Closing an energy window from both sides: the valence electrons of BeB⁺ at 1.66 Å

BeB⁺, with its nuclei 1.66 Å apart along z. We keep 4 electrons in 8 localized ROHF/cc-pVDZ orbitals of the triplet, and freeze the other 4. Filled in the mean field: 1 = σ(Be–B). Half filled: 2 = sp(B), 3 = πx(Be–B). Empty: 4 = py(Be), 5 = πx*(Be–B), 6 = sp(Be), 7 = py(B), 8 = σ*(Be–B).

H = Σ h_pq E_pq + ½ Σ (pq|rs)(E_pq E_rs − δ_qr E_ps), where E_pq = a_p†a_q + b_p†b_q, and a and b annihilate up and down electrons. Our bounds are for this finite model, defined by these rounded integrals, with h_pq = h_qp, (pq|rs) = (qp|rs) = (rs|pq) and all others zero. Repulsion integrals under 15 were replaced by their mean field. All energies are in millihartree.
h11 = −2094, h22 = −1688, h33 = −1655, h44 = −1274, h55 = −1324, h66 = −1206, h77 = −1674, h88 = −1232, h12 = −20, h16 = 100, h18 = 198, h26 = −83, h28 = 10, h35 = 158, h47 = −85, h68 = −140
(11|11) = 524, (11|22) = 371, (11|33) = 416, (11|44) = 329, (11|55) = 358, (11|66) = 279, (11|77) = 427, (11|88) = 452, (22|22) = 517, (22|33) = 366, (22|44) = 227, (22|55) = 312, (22|66) = 202, (22|77) = 448, (22|88) = 353, (33|33) = 391, (33|44) = 279, (33|55) = 339, (33|66) = 250, (33|77) = 382, (33|88) = 377, (44|44) = 376, (44|55) = 306, (44|66) = 343, (44|77) = 244, (44|88) = 314, (55|55) = 343, (55|66) = 307, (55|77) = 314, (55|88) = 342, (66|66) = 432, (66|77) = 207, (66|88) = 279, (77|77) = 505, (77|88) = 390, (88|88) = 417
(12|12) = 38, (13|13) = 73, (14|14) = 29, (15|15) = 23, (16|16) = 15, (17|17) = 58, (18|18) = 79, (23|23) = 29, (25|25) = 33, (26|26) = 17, (27|27) = 52, (28|28) = 23, (35|35) = 87, (37|37) = 18, (38|38) = 26, (46|46) = 37, (48|48) = 32, (56|56) = 30, (58|58) = 33, (78|78) = 25
(11|12) = −39, (11|16) = −53, (11|18) = −72, (11|26) = 29, (11|28) = −16, (11|35) = −39, (11|68) = 16, (22|12) = 53, (22|16) = −19, (22|18) = −65, (22|26) = 57, (22|28) = 41, (22|35) = −102, (22|68) = 21, (33|16) = −28, (33|18) = −53, (33|26) = 25, (33|35) = −52, (44|12) = −45, (44|18) = 29, (44|26) = −17, (44|28) = −36, (44|35) = 48, (55|18) = −15, (55|28) = −18, (66|12) = −39, (66|18) = 23, (66|26) = −33, (66|28) = −27, (66|35) = 61, (66|68) = −27, (77|12) = 34, (77|16) = −31, (77|18) = −97, (77|26) = 46, (77|35) = −98, (77|68) = 21, (88|12) = −26, (88|16) = −34, (88|18) = −63, (88|26) = 22, (88|35) = −32
(12|18) = −15, (12|28) = 17, (12|35) = −39, (13|25) = −35, (13|58) = 43, (14|17) = 17, (14|24) = −16, (14|46) = 17, (14|48) = 29, (15|23) = −19, (15|38) = 22, (16|18) = 15, (17|27) = 37, (17|48) = 15, (17|78) = −31, (18|26) = −18, (18|28) = −19, (18|35) = 61, (23|25) = −21, (24|48) = −17, (25|58) = −20, (26|35) = −28, (28|35) = −24, (46|48) = 18, (56|58) = 15

We want a narrow window on the energy E of the lowest triplet. Is the lower bound or the trial state more at fault? The variational 2-RDM (two-electron reduced density matrix) lower bound, or bootstrap, is a semidefinite program. Its unknowns are the one- and two-body moments (expectation values), and it minimizes ⟨H⟩ under conditions that the true state meets. The moments that it finds, the minimizer, need not be those of any state. They can be taken real, and averaged over spin rotations and the changes of orbitals' signs that leave H unchanged. For an open shell, averaging over rotations makes the program smaller but the bound weaker. We start with the sum rules ⟨N⟩ = 4, ⟨E_pq N⟩ = 4⟨E_pq⟩ and ⟨S²⟩ = 2, and with ⟨O†O⟩ ≥ 0 for every O that removes two electrons (the P condition), adds two (Q) or moves one (G). At each step we try further conditions, going on to larger ones, up to a limit, if none gains much. We shortlist them by their results, and from that list keep the cheapest that gains at least nine tenths as much as the best. We then try some larger trial states, and take the smallest that would gain more than that condition did. As if full CI were out of reach, we allow at most 321 coefficients.

For orbital 1, say, α1 = a1†a1, β1 = b1†b1, α1′ = 1 − α1, n1 = E11, m1 = 2 − n1, q1 = n1 − 1, S1 is its spin, and s1 projects on single occupation. A configuration lists the number of electrons in each orbital. The upper bound comes from a cheap configuration-interaction (CI) trial state, here CI in the configurations 21100000, 11001001, 01100002, 01100020, 10100020, 12001000, 10201000, 20001100 and 01120000, at −5229.177. Its main configurations, with their weights rounded down, are 21100000 97.2%, 10100020 0.50%, 12001000 0.48%, 11001001 0.47%, 10201000 0.40%, 01100020 0.34%. We start from the minimizer's likeliest configuration, and add others, now and later, in order of their gains in perturbation theory. Numbers are computed in floating point unless they are called proved. Proved bounds are rounded outwards. Unproved energies and gains can be off by 1 in their last digit, as we round them so that they add up. Working uses the printed numbers, an expectation value given without working uses the unrounded moments, and a 0 may be a small number rounded.

Step 1. P, Q and G give −5257.156, which leaves a gap of 27.979. We show a few of the moments, rounded, in units of 10⁻⁴. We mostly pick ones that differ a lot from the trial state's, or that a test below depends on.
moment | meaning | trial state | minimizer
q3 | excess electrons in πx(Be–B) | −78 | −3931
s3 | πx(Be–B) singly occupied | 9841 | 5886
m1q2 | holes in σ(Be–B) times excess electrons in sp(B) | −42 | −495
q2n6 | excess electrons in sp(B) times electrons in sp(Be) | −23 | −276
S2·S7 | spin correlation of sp(B) and py(B) | 0 | 571
S3·S7 | spin correlation of πx(Be–B) and py(B) | 0 | 122
E74 | an electron from py(Be) to py(B) | 0 | 1853
Against the trial state, the minimizer changes the terms of H that move no electrons by +80.22. Among the others, it saves most on moving an electron from py(Be) to py(B) (−37.54), then a pair from σ(Be–B) to πx(Be–B) (−12.80).

Erdahl's T1 condition is ⟨O†O + OO†⟩ ≥ 0 for any sum O of products of three annihilators. The three-body terms cancel. T2 is like T1, but for products of a creator followed by two annihilators. The negative eigenvalues of the whole T1 matrix, over spin orbitals, add up to −853 in those units, with most weight on products of the orbitals 137 (23%), 115 (17%), 133 (16%) and 114 (8%). Those of T2 add up to −9769, led by 1†12 (5%), 1†15 (4%), 2†13 (4%) and 1†22 (3%).

To find the numbered tests, we scan thousands of simple inequalities at the minimizer, and pick a few that it breaks, favouring short ones with a large estimated gain.

(1) While py(B) holds one electron, the other orbitals have spin ½ or 3/2, to make 1 in all. Then S7·S = ½(S² + S7² − (S − S7)²) is 1 or −½. So S7·S ≤ s7.
⟨S7·S⟩ = ⟨¾ s7 + S1·S7 + S2·S7 + S3·S7 + S4·S7 + S5·S7 + S6·S7 + S7·S8⟩ = ¾(2234) + 23 + 571 + 122 + (−18) + 28 + 17 + 9 = 2427.5
⟨s7 − S7·S⟩ = 2234 − 2427.5 = −193.5, which is impossible. The trial state gives 0.

(2) X = α1′ + α2 + β2 + α6 + β6 − 1 takes integer values, so X(X − 1) ≥ 0.
⟨½X(X − 1)⟩ = ⟨1 − α1′ − α2 − β2 − α6 − β6 + α1′α2 + α1′β2 + α1′α6 + α1′β6 + α2β2 + α2α6 + β2α6 + α2β6 + β2β6 + α6β6⟩ = 10000 − 491 − 4920 − 4920 − 197 − 197 + 154 + 90 + 61 + 45 + 117 + 29 + 29 + 29 + 29 + 16 = −126, which is impossible. The trial state gives 70. Mixing in 126/196 ≈ 64% of the trial state would repair it, so alone it can close at most that much of the gap.

Braces limit O to some orbitals. Three sets in braces give the orbitals for each of O's three factors. Doublet or quartet limits O to that spin.
A condition's cost is its number of Lagrange multipliers: one for an equation or inequality, and r(r + 1)/2 for each spin block with r rows, which makes 6304 for P, Q and G. Its least eigenvalue is that of its matrix at the current minimizer, in the moments' units, with a row for each distinct product of operators. Its gain is the rise in the bound when we add it and solve again.
To search for good orbitals for a type of condition, we estimate the gains of many choices, solve with up to three of the most promising, and list the best. Other candidates may just take the orbitals of a numbered test. In all we solve with 11 conditions, and list 7.
condition | cost | least eigenvalue | gain
(1) alone | 1 | – | 1.064
(2) alone | 1 | – | 0.180
(1) for every choice of orbitals | 8 | – | 1.484
quartet T1 on {1,2,3,4,5} | 55 | 118 | 0.000
T1 on {1,2,3,7} | 220 | −40 | 0.090
quartet T2 on {1,2,6,7}†{1,7,8}{2,7,8} | 300 | −54 | 0.372
T2 on {1,2,5}†{1,3}{1,2,3} | 345 | −139 | 0.477
We keep (1) for every choice of orbitals, and the gap falls to 26.495.

We can also lower the upper bound. The trial state has 11 coefficients, one for each spin-adapted configuration, and we try some with more.
trial state | coefficients | fall in energy
the same CI with 01110010, 20001001, 01102000 and 01100101 added | 19 | 3.959
the same CI with 01110010, 20001001, 01102000, 01100101, 12100000, 11100001, 10120000 and 10100002 added | 25 | 5.708
CI with at most two singly occupied orbitals | 168 | −0.425
multireference CISD (up to two electrons moved from 21100000, 10100020 or 12001000) | 279 | 9.071
We move to the same CI with 01110010, 20001001, 01102000 and 01100101 added, at −5233.136, and the gap falls to 22.536.

Step 2.
moment | meaning | trial state | minimizer
q3 | excess electrons in πx(Be–B) | −100 | −4073
s3 | πx(Be–B) singly occupied | 9817 | 5770
q2n6 | excess electrons in sp(B) times electrons in sp(Be) | −32 | −308
q2n7 | excess electrons in sp(B) times electrons in py(B) | −99 | −255
E74 | an electron from py(Be) to py(B) | 56 | 1970

The negative eigenvalues of T1 add up to −583, led by 115 (25%), 133 (16%), 137 (12%) and 114 (12%). Those of T2 add up to −8920, led by 1†12 (4%), 2†13 (4%), 1†15 (3%) and 1†13 (3%).

(3) X = α2 + β2 + α6 + β6 + β7 − 1 takes integer values, so X(X − 1) ≥ 0.
⟨½X(X − 1)⟩ = ⟨1 − α2 − β2 − α6 − β6 − β7 + α2β2 + α2α6 + β2α6 + α2β6 + β2β6 + α2β7 + β2β7 + α6β6 + α6β7 + β6β7⟩ = 10000 − 4872 − 4872 − 199 − 199 − 1377 + 67 + 27 + 18 + 18 + 27 + 421 + 829 + 12 + 12 + 23 = −65, which is impossible. The trial state gives 55. So alone it can close at most 65/120 ≈ 54% of the gap.

(4) Let T = S3 + S5, the spin of πx(Be–B) and πx*(Be–B), and R = S − T. They must couple to spin 1, so T·S = ½(S² + T² − R²) is 0 if T² = 0, and otherwise has these ranges: T² = ¾, −½ to 1; T² = 2, −1 to 2. So 4 T² − 3 T·S ≥ 0.
⟨T²⟩ = ⟨¾ s3 + ¾ s5 + 2 S3·S5⟩ = ¾(5770) + ¾(242) + 2(−106) = 4297
⟨T·R⟩ = ⟨S1·S3 + S2·S3 + S3·S4 + S3·S6 + S3·S7 + S3·S8 + S1·S5 + S2·S5 + S4·S5 + S5·S6 + S5·S7 + S5·S8⟩ = 52 + 1427 + 35 + 48 + (−30) + 16 + 25 + (−28) + 5 + 36 + 25 + (−21) = 1590
With T·S = T² + T·R, ⟨4 T² − 3 T·S⟩ = ⟨T² − 3 T·R⟩ = 4297 − 3(1590) = −473, which is impossible. The trial state gives 32.

We can ask that a few orbitals have a positive reduced density matrix, with only the electron numbers and spins that the other orbitals can complete. Its higher moments are new unknowns, shared with any other condition on those orbitals. A density matrix has a row for each allowed state. Higher moments are chosen to make the least eigenvalue as large as possible, even where kept conditions share them.
We solve with 12 conditions, and list 9.
condition | cost | least eigenvalue | gain
(4) alone | 1 | – | 0.553
(3) alone | 1 | – | 0.098
(1) alone | 1 | – | 0.000
(4) for every choice of orbitals | 28 | – | 0.814
density matrix of {2,6,7} | 77 | −2.6 | 0.119
density matrices of {1,2,3}, {1,2,6} and {1,2,8} | 231 | −13 | 3.088
quartet T1 on {1,2,3,4,5,6,7} | 630 | 74 | 0.000
doublet T2 on {1,2,5}†{1,3}{1,2,3,5} | 666 | −142 | 0.837
T2 on {1,2,5}†{1,3}{1,2,3,5} | 786 | −142 | 0.837
The last addition has cut the gain of (1) from 1.064 to 0.000. We keep the density matrices of {1,2,3}, {1,2,6} and {1,2,8}, and the gap falls to 19.448.

trial state | coefficients | fall in energy
CI with a fixed number of electrons in each group of orbitals (2 in {1,5}, 1 in {2,6}, 1 in {3,7}, 0 in {4}, 0 in {8}) | 20 | −25.644
the same CI with 12100000, 11100001, 10120000, 10100101, 10100002, 01100200, 20100100 and 21001000 added | 31 | 3.206
CISD (up to two electrons moved from 21100000) | 163 | 4.246
multireference CISD (up to two electrons moved from 21100000 or 10100020) | 229 | 4.731
We move to the same CI with 12100000, 11100001, 10120000, 10100101, 10100002, 01100200, 20100100 and 21001000 added, at −5236.342, and the gap falls to 16.242.

Step 3.
moment | meaning | trial state | minimizer
n7 | electrons in py(B) | 214 | 2964
q3 | excess electrons in πx(Be–B) | −126 | −4306
s3 | πx(Be–B) singly occupied | 9788 | 5475
E74 | an electron from py(Be) to py(B) | 56 | 2157
E31² | a pair from σ(Be–B) to πx(Be–B) | 0 | −1354
Against the trial state, the minimizer changes the terms of H that move no electrons by +71.97. Among the others, it saves most on moving an electron from py(Be) to py(B) (−42.87).

The negative eigenvalues of T1 add up to −370, led by 115 (36%), 114 (17%), 118 (15%) and 117 (12%). Those of T2 add up to −5057, led by 5†22 (3%), 1†12 (3%), 1†13 (2%) and 6†15 (2%).

We solve with 14 conditions, and list 9.
condition | cost | least eigenvalue | gain
density matrices of {1,5,6}, {3,5,6} and {4,5,7} | 231 | −1.8 | 0.144
density matrix of {1,2,3,5} | 427 | −6.3 | 3.339
doublet T2 on {1,2,5}†{1,3}{1,2,3,5} | 666 | −12 | 0.016
T1 on {1,3,4,7,8} | 875 | −17 | 0.046
T2 on {1,2,3,5,6}†{2,3}{1,2,3} | 940 | −50 | 0.187
quartet T2 on {1,4,7}†{1,4,6,7,8}{2,4,6,7,8} | 1035 | −9.8 | 0.044
quartet T2 on {4,6,7,8}†{1,4,6,7,8}{2,4,6,7,8} | 1830 | −3.3 | 0.005
T2 on {1,2,3,5,6,8}†{1,2}{2,3,5} | 2676 | −80 | 0.813
T1 on {1,3,4,6,7,8} | 2695 | −43 | 0.398
We keep the density matrix of {1,2,3,5}, and the gap falls to 12.903.

trial state | coefficients | fall in energy
the same CI with 11001100 and 11100100 added | 37 | 0.508
the same CI with 11001100, 11100100, 01001020 and 02100001 added | 39 | 0.838
CISD (up to two electrons moved from 21100000) | 163 | 1.040
multireference CISD (up to two electrons moved from 21100000, 10100020 or 12001000) | 279 | 1.906
The condition gained more, so the trial state stays.

Step 4.
moment | meaning | trial state | minimizer
n7 | electrons in py(B) | 214 | 3597
q3 | excess electrons in πx(Be–B) | −126 | −5549
s3 | πx(Be–B) singly occupied | 9788 | 4222
E74 | an electron from py(Be) to py(B) | 56 | 2680
E31² | a pair from σ(Be–B) to πx(Be–B) | 0 | −1425

The negative eigenvalues of T1 add up to −239, led by 114 (31%), 118 (25%), 117 (21%) and 115 (10%). Those of T2 add up to −3290, led by 7†14 (3%), 7†17 (3%), 7†18 (3%) and 1†12 (2%).

We solve with 7 conditions, and list 5.
condition | cost | least eigenvalue | gain
density matrices of {1,2,4,7} and {1,4,7,8} | 854 | −5.3 | 2.933
doublet T2 on {1,4,7}†{1,2}{2,4,6,7} | 1035 | −51 | 0.232
T2 on {1,2,3,5,6,8}†{1,2}{2,3,5} | 2676 | 7.8 | 0.000
quartet T2 on {1,4,6,7,8}†{1,4,6,7,8}{2,4,6,7,8} | 2850 | −19 | 0.156
T2 on {1,4,7}†{1,2,7,8}{1,2,4,7,8} | 3093 | −47 | 0.372
We keep the density matrices of {1,2,4,7} and {1,4,7,8}, and the gap falls to 9.970.

trial state | coefficients | fall in energy
the same CI with 11001100 and 11100100 added | 37 | 0.508
the same CI with 11001100, 11100100, 01001020 and 02100001 added | 39 | 0.838
the same CI with 11001100, 11100100, 01001020, 02100001, 10001101, 10001020, 20100001 and 10102000 added | 45 | 1.333
multireference CISD (up to two electrons moved from 21100000 or 10100020) | 229 | 1.525
The condition gained more, so the trial state stays.

Step 5.
moment | meaning | trial state | minimizer
n7 | electrons in py(B) | 214 | 2449
q3 | excess electrons in πx(Be–B) | −126 | −3753
s3 | πx(Be–B) singly occupied | 9788 | 6055
E74 | an electron from py(Be) to py(B) | 56 | 1785
E81 | an electron from σ(Be–B) to σ*(Be–B) | −79 | −138
Against the trial state, the minimizer changes the terms of H that move no electrons by +57.17. Among the others, it saves most on moving an electron from py(Be) to py(B) (−35.23).

The negative eigenvalues of T1 add up to −88, led by 118 (60%), 115 (16%), 114 (8%) and 117 (6%). Those of T2 add up to −1500, led by 5†18 (4%), 8†18 (3%), 3†18 (3%) and 8†38 (2%).

T2′ extends T2 by letting each of its two squares add its own single annihilators, on any of the same orbitals, to O.
We solve with 15 conditions, and list 9. From a long list like this one we also drop some at random, but never the best of all.
condition | cost | least eigenvalue | gain
quartet T1 on {1,2,3,4,5,6,7} | 630 | 120 | 0.000
quartet T1 | 1596 | 112 | 0.000
T2 on {1,4,7}†{1,2,7,8}{1,2,4,7,8} | 3093 | 10 | 0.000
T1 on {1,5,8}{1,2,3,4,6,7,8}{2,3,4,5,6,7,8} | 9337 | −29 | 0.513
T2′ on {2,3,5,6,8}†{1,2,3,5}{1,2,3,8} | 9403 | −59 | 1.358
T2′ on {1,2,3,5,8} | 10455 | −35 | 0.543
quartet T2 on {1,3,4,5,6,7,8}†{1,3,5,6,7,8}{2,3,5,6,7,8} | 10878 | −9.1 | 0.093
all of T1 | 15792 | −30 | 0.535
T2′ on {1,2,3,5,6,8}†{1,2,3,5}{1,2,5,6,8} | 23271 | −73 | 2.048
We keep T2′ on {1,2,3,5,6,8}†{1,2,3,5}{1,2,5,6,8}, and the gap falls to 7.922.

trial state | coefficients | fall in energy
the same CI with 11001100 and 11100100 added | 37 | 0.508
the same CI with 11001100, 11100100, 01001020, 02100001, 10001101, 10001020, 20100001 and 10102000 added | 45 | 1.333
CISD (up to two electrons moved from 21100000) | 163 | 1.040
multireference CISD (up to two electrons moved from 21100000, 10100020 or 12001000) | 279 | 1.906
The condition gained more, so the trial state stays.

We stop here, at our limit of five steps.

These five additions cost 24791. Leaving out each addition in turn would lose 0.628, 0.335, 0.809, 3.683 and 2.048. For comparison, with the last trial state, P, Q and G would leave 18.516 with all of T1 at a cost of 15792, or 4.446 with all of T2′ at a cost of 164856.

For the member of the multiplet with Sz = S, which S₊ annihilates, instead of the average over rotations, P, Q and G alone would cost 18200 and leave an energy gap of 5.884.

For the conditions that we kept, the Lagrange multipliers write H as a constant plus terms with nonnegative expectation values (a sum-of-squares certificate, too long to print). Rounding them and the trial state, checking in exact arithmetic and rounding the result outwards proves −5244.265 ≤ E ≤ −5236.341.
Evaluating the certificate in the trial state shows where the remaining gap is, rounded so as to add up: 1.349 in P, 0.346 in Q, 2.029 in G, 0.139 in (1) for every choice of orbitals, 0.314 in the density matrices of {1,2,3}, {1,2,6} and {1,2,8}, 0.649 in the density matrix of {1,2,3,5}, 1.474 in the density matrices of {1,2,4,7} and {1,4,7,8} and 1.622 in T2′ on {1,2,3,5,6,8}†{1,2,3,5}{1,2,5,6,8}. Full CI, which is affordable here, gives −5238.375, so 2.033 of the gap is the trial state's own error.